N-representability conditions beyond T1 and T2: 7 electrons in 6 orbitals of nitrogen difluoride with its F1–N and N–F3 bonds stretched to 1.80 Å

Nitrogen difluoride (F₂N, SMILES F[N]F, with its heavy atoms numbered from the left), with its F1–N and N–F3 bonds stretched from 1.33 to 1.80 Å. It lies in the yz plane. We keep 7 electrons in 6 atom-centred combinations of ROHF/6-31G orbitals of the doublet, and freeze the other 18. They are 1 = p(F1→N), 2 = p(N→F1), 3 = p(N→F3), 4 = p(F3→N), 5 = p(F1), 6 = px(N).

H = Σ h_pq E_pq + ½ Σ (pq|rs)(E_pq E_rs − δ_qr E_ps), where E_pq = a_p†a_q + b_p†b_q, and a and b annihilate up and down electrons. Our bounds are for this finite model, defined by these rounded integrals, with h_pq = h_qp, (pq|rs) = (qp|rs) = (rs|pq) and all others zero. Repulsion integrals under 2 were replaced by their mean field. All energies are in millihartree.
h11 = −3677, h22 = −3126, h33 = −3046, h44 = −2458, h55 = −3531, h66 = −2984, h12 = −113, h13 = 2, h14 = −5, h15 = −6, h23 = −58, h24 = −7, h25 = −2, h34 = −139, h35 = −13
(11|11) = 941, (11|22) = 360, (11|33) = 303, (11|44) = 200, (11|55) = 830, (11|66) = 309, (22|22) = 757, (22|33) = 671, (22|44) = 306, (22|55) = 317, (22|66) = 672, (33|33) = 759, (33|44) = 360, (33|55) = 276, (33|66) = 673, (44|44) = 943, (44|55) = 192, (44|66) = 310, (55|55) = 916, (55|66) = 281, (66|66) = 751
(12|12) = 7, (15|15) = 50, (23|23) = 45, (26|26) = 41, (34|34) = 7, (36|36) = 41
(11|12) = −11, (11|13) = −2, (11|23) = 6, (11|24) = 2, (11|35) = −6, (22|12) = −4, (22|23) = 5, (22|24) = 2, (22|34) = −10, (22|35) = −3, (33|12) = −10, (33|23) = 5, (33|34) = −4, (33|35) = −6, (44|12) = −2, (44|13) = 3, (44|15) = 5, (44|23) = 6, (44|24) = −2, (44|25) = 3, (44|34) = −12, (55|12) = −13, (55|13) = −2, (55|23) = 5, (55|24) = 2, (55|35) = −9, (66|12) = −10, (66|34) = −10, (66|35) = −4
(12|23) = 2, (12|35) = 2, (15|23) = 4, (16|26) = −2, (23|24) = −2, (23|25) = 2, (23|34) = 2, (26|36) = 3, (36|46) = −2

We want a narrow window on the energy E of the lowest doublet. What should we reach for if even the three-index conditions T1 and T2 aren't enough? The variational 2-RDM (two-electron reduced density matrix) lower bound, or bootstrap, is a semidefinite program. Its unknowns are the one- and two-body moments (expectation values), and it minimizes ⟨H⟩ under conditions that the true state meets. The moments that it finds, the minimizer, need not be those of any state. They can be taken real, and averaged over spin rotations and the changes of orbitals' signs that leave H unchanged. For an open shell, averaging over rotations makes the program smaller but the bound weaker. We start with the sum rules ⟨N⟩ = 7, ⟨E_pq N⟩ = 7⟨E_pq⟩ and ⟨S²⟩ = ¾, and with ⟨O†O⟩ ≥ 0 for every O that removes two electrons (the P condition), adds two (Q) or moves one (G). Once we have added the three-index conditions, we set a target for the gap. At each step we try several further conditions, and keep the cheapest that meets the target, or else the cheapest that gains at least three quarters as much as the best.

For orbital 1, say, n1 = E11, q1 = n1 − 1, S1 is its spin, and s1 projects on single occupation. A configuration lists the number of electrons in each orbital. The upper bound comes from a trial state, here the lowest doublet eigenvector, at −13980.375. Its main configurations, with their weights rounded down, are 111121 53.9%, 201121 16.3%, 110221 15.8%, 021121 3.1%, 112021 3.0%, 200221 2.9%. Numbers are computed in floating point unless they are called proved. Proved bounds are rounded outwards. Unproved energies and gains can be off by 1 in their last digit, as we round them so that they add up. Working uses the printed numbers, an expectation value given without working uses the unrounded moments, and a 0 may be a small number rounded.

P, Q and G give −13994.983, which leaves a gap of 14.608. We show a few of the moments, rounded, in units of 10⁻³. We mostly pick ones that differ a lot from the trial state's, or that a test below depends on.
moment | meaning | trial state | minimizer
S1·S2 | spin correlation of p(F1→N) and p(N→F1) | −525 | −538
S1·S6 | spin correlation of p(F1→N) and px(N) | −116 | −154
S2·S4 | spin correlation of p(N→F1) and p(F3→N) | −53 | −71
S2·S6 | spin correlation of p(N→F1) and px(N) | 96 | 148
S3·S6 | spin correlation of p(N→F3) and px(N) | 98 | 143
E35 | an electron from p(F1) to p(N→F3) | 119 | 140
E32² | a pair from p(N→F1) to p(N→F3) | −1 | −17
Against the trial state, the minimizer changes the terms of H that move no electrons by −23.19. Among the others, it saves most on moving an electron from p(F1) to p(N→F3) (−1.84), then a pair from p(N→F1) to p(N→F3) (−0.74).

Erdahl's T1 condition is ⟨O†O + OO†⟩ ≥ 0 for any sum O of products of three annihilators. The three-body terms cancel. T2 is like T1, but for products of a creator followed by two annihilators. The negative eigenvalues of the whole T1 matrix, over spin orbitals, add up to −310 in those units, with most weight on products of the orbitals 346 (22%), 126 (20%), 234 (7%) and 134 (7%). Those of T2 add up to −1552, led by 2†26 (5%), 3†36 (5%), 3†34 (5%) and 2†12 (5%).

To find the numbered tests, we scan thousands of simple inequalities at the minimizer, and pick a few that it breaks, favouring short ones with a large estimated gain.

(1) This tests the spins and occupations of p(F1→N), p(N→F1) and px(N) with the T2 operators u = E62a1 and v = E61a2, writing (u,v) for ⟨u†v + vu†⟩.
(u,u) = ⟨½ + ½ q1q2 − ½ q1q6 − ½ q2q6 − 2 S2·S6⟩ = 500 + ½(−259) − ½(6) − ½(−3) − 2(148) = 73
(v,v) = ⟨½ + ½ q1q2 − ½ q1q6 − ½ q2q6 − 2 S1·S6⟩ = 500 + ½(−259) − ½(6) − ½(−3) − 2(−154) = 677
(u,v) = ⟨−¼ − ¼ q1q2 + ¼ q1q6 + ¼ q2q6 − S1·S2 + S1·S6 + S2·S6⟩ = −250 − ¼(−259) + ¼(6) + ¼(−3) − (−538) + (−154) + 148 = 347.5
For O = 3u − v, (O,O) = 9(73) + 677 − 6(347.5) = −751, which is impossible. The trial state gives 259.

(2) W = S1·S2 − S2·S6 vanishes unless p(N→F1) has an unpaired electron. If only orbital 1 has one too, W ≥ −¾, and if only 6 has, W ≥ −¼. If both have, W is 0 in the quartet and ±½√3 in the doublets. So, rounding down, W ≥ −⅞ s2.
⟨⅞ s2 + S1·S2 − S2·S6⟩ = ⅞(740) + (−538) − 148 = −38.5, which is impossible. The trial state gives 21.

T2′ extends T2 by letting each of its two squares add its own single annihilators, on any of the same orbitals, to O.
Adding all of T1, which costs 2695, leaves 4.634. Adding all of T2′ as well, which costs 30201, leaves 0.598.

Step 1. Together they give −13980.973, which leaves a gap of 0.598. We set a target of 0.04. The unit is now 10⁻⁴.
moment | meaning | trial state | minimizer
q1q3 | excess electrons in p(F1→N) times excess electrons in p(N→F3) | 21 | 58
q2q3 | excess electrons in p(N→F1) times excess electrons in p(N→F3) | −49 | −93
S5·S6 | spin correlation of p(F1) and px(N) | 7 | −19
E32 | an electron from p(N→F1) to p(N→F3) | 488 | 494
E15² | a pair from p(F1) to p(F1→N) | −53 | −59
Against the trial state, the minimizer changes the terms of H that move no electrons by −1.67. Among the others, it saves most on moving an electron from p(N→F1) to p(N→F3) (−0.04), then a pair from p(F1) to p(F1→N) (−0.03), then a pair from p(N→F1) to p(N→F3) (−0.03).

We can ask that a few orbitals have a positive reduced density matrix, with only the electron numbers and spins that the other orbitals can complete. Its higher moments are new unknowns, shared with any other condition on those orbitals. Three-positivity is ⟨O†O⟩ ≥ 0 for every O with terms of degree one and three, with the three-body moments as new unknowns.
A condition's cost is its number of Lagrange multipliers: one for an equation or inequality, and r(r + 1)/2 for each spin block with r rows, which makes 2034 for P, Q and G. Its least eigenvalue is that of its matrix at the current minimizer, in the moments' units, with a row for each distinct product of operators. Its gain is the rise in the bound when we add it and solve again. A density matrix has a row for each allowed state. Higher moments are chosen to make the least eigenvalue as large as possible, even where kept conditions share them.
To search for good orbitals for a type and size of condition, we find its least eigenvalue on up to 20 sets, and try those where it is lowest.
condition | cost | least eigenvalue | gain
density matrix of {2,3,4} | 104 | −0.15 | 0.046
density matrix of {1,2,3,4} | 846 | −0.25 | 0.321
density matrix of {1,2,3,6} | 846 | −0.13 | 0.025
density matrix of {2,3,4,5} | 846 | −0.11 | 0.142
density matrices of all triples | 2080 | −0.19 | 0.100
three-positivity on {1,2,3,4} | 5732 | −6.3 | 0.247
three-positivity on {1,2,3,4,5} | 21330 | −8.3 | 0.518
three-positivity on {1,2,3,4,6} | 21330 | −7.5 | 0.366
We keep three-positivity on {1,2,3,4,5}, and the gap falls to 0.080.

Step 2. The unit is now 10⁻⁵.
moment | meaning | trial state | minimizer
S1·S6 | spin correlation of p(F1→N) and px(N) | −11609 | −11688
S2·S4 | spin correlation of p(N→F1) and p(F3→N) | −5326 | −5388
S5·S6 | spin correlation of p(F1) and px(N) | 65 | 44
E35 | an electron from p(F1) to p(N→F3) | 11881 | 11910
E15² | a pair from p(F1) to p(F1→N) | −526 | −533

The Brillouin conditions are ⟨[H, E_pq]⟩ = 0, which holds in any eigenstate.
condition | cost | least eigenvalue | gain
Brillouin conditions | 15 | – | 0.000
density matrix of {2,3,6} | 104 | −0.01 | 0.000
density matrix of {1,2,3,4} | 846 | −0.04 | 0.013
density matrix of {1,2,3,6} | 846 | −0.39 | 0.025
density matrix of {1,2,4,6} | 846 | −0.12 | 0.010
three-positivity on {2,3,4,6} | 5732 | −0.01 | 0.000
three-positivity on {1,2,3,4,6} | 21330 | −0.86 | 0.016
three-positivity on {1,2,3,5,6} | 21330 | −0.45 | 0.004
We keep the density matrix of {1,2,3,6}, and the gap falls to 0.055.

Step 3.
moment | meaning | trial state | minimizer
S1·S3 | spin correlation of p(F1→N) and p(N→F3) | −5321 | −5371
S2·S3 | spin correlation of p(N→F1) and p(N→F3) | 4792 | 4834
S2·S4 | spin correlation of p(N→F1) and p(F3→N) | −5326 | −5407
E35 | an electron from p(F1) to p(N→F3) | 11881 | 11895
E15² | a pair from p(F1) to p(F1→N) | −526 | −534

condition | cost | least eigenvalue | gain
density matrix of {3,4,6} | 104 | 0 | 0.000
density matrix of {1,2,3,4} | 846 | −0.03 | 0.018
density matrix of {2,3,4,6} | 846 | 0 | 0.014
density matrix of {3,4,5,6} | 846 | 0 | 0.001
three-positivity on {1,2,3,5} | 5732 | 0.01 | 0.000
three-positivity on {1,2,3,4,6} | 21330 | 0.04 | 0.010
three-positivity on {1,2,3,5,6} | 21330 | 0 | 0.001
three-positivity on {1,2,4,5,6} | 21330 | 0 | 0.000
We keep the density matrix of {1,2,3,4}, and the gap falls to 0.037.

These three additions cost 23022, and meet the target. Leaving out each addition in turn would lose 0.200, 0.030 and 0.018. With our additions but without T2′, the gap would be 1.041. For the member of the multiplet with Sz = S, which S₊ annihilates, instead of the average over rotations, P, Q, G, T1 and T2′ alone would leave 0.196.

For the conditions that we kept, the Lagrange multipliers write H as a constant plus terms with nonnegative expectation values (a sum-of-squares certificate, too long to print). Rounding them and the trial state, checking in exact arithmetic and rounding the result outwards proves −13980.413 ≤ E ≤ −13980.374.
Evaluating the certificate in the trial state shows where the remaining gap is, rounded so as to add up: 0.021 in all of T2′, 0.007 in three-positivity on {1,2,3,4,5}, 0.008 in the density matrix of {1,2,3,6} and 0.001 in the density matrix of {1,2,3,4}. The other conditions have under 0.001 each.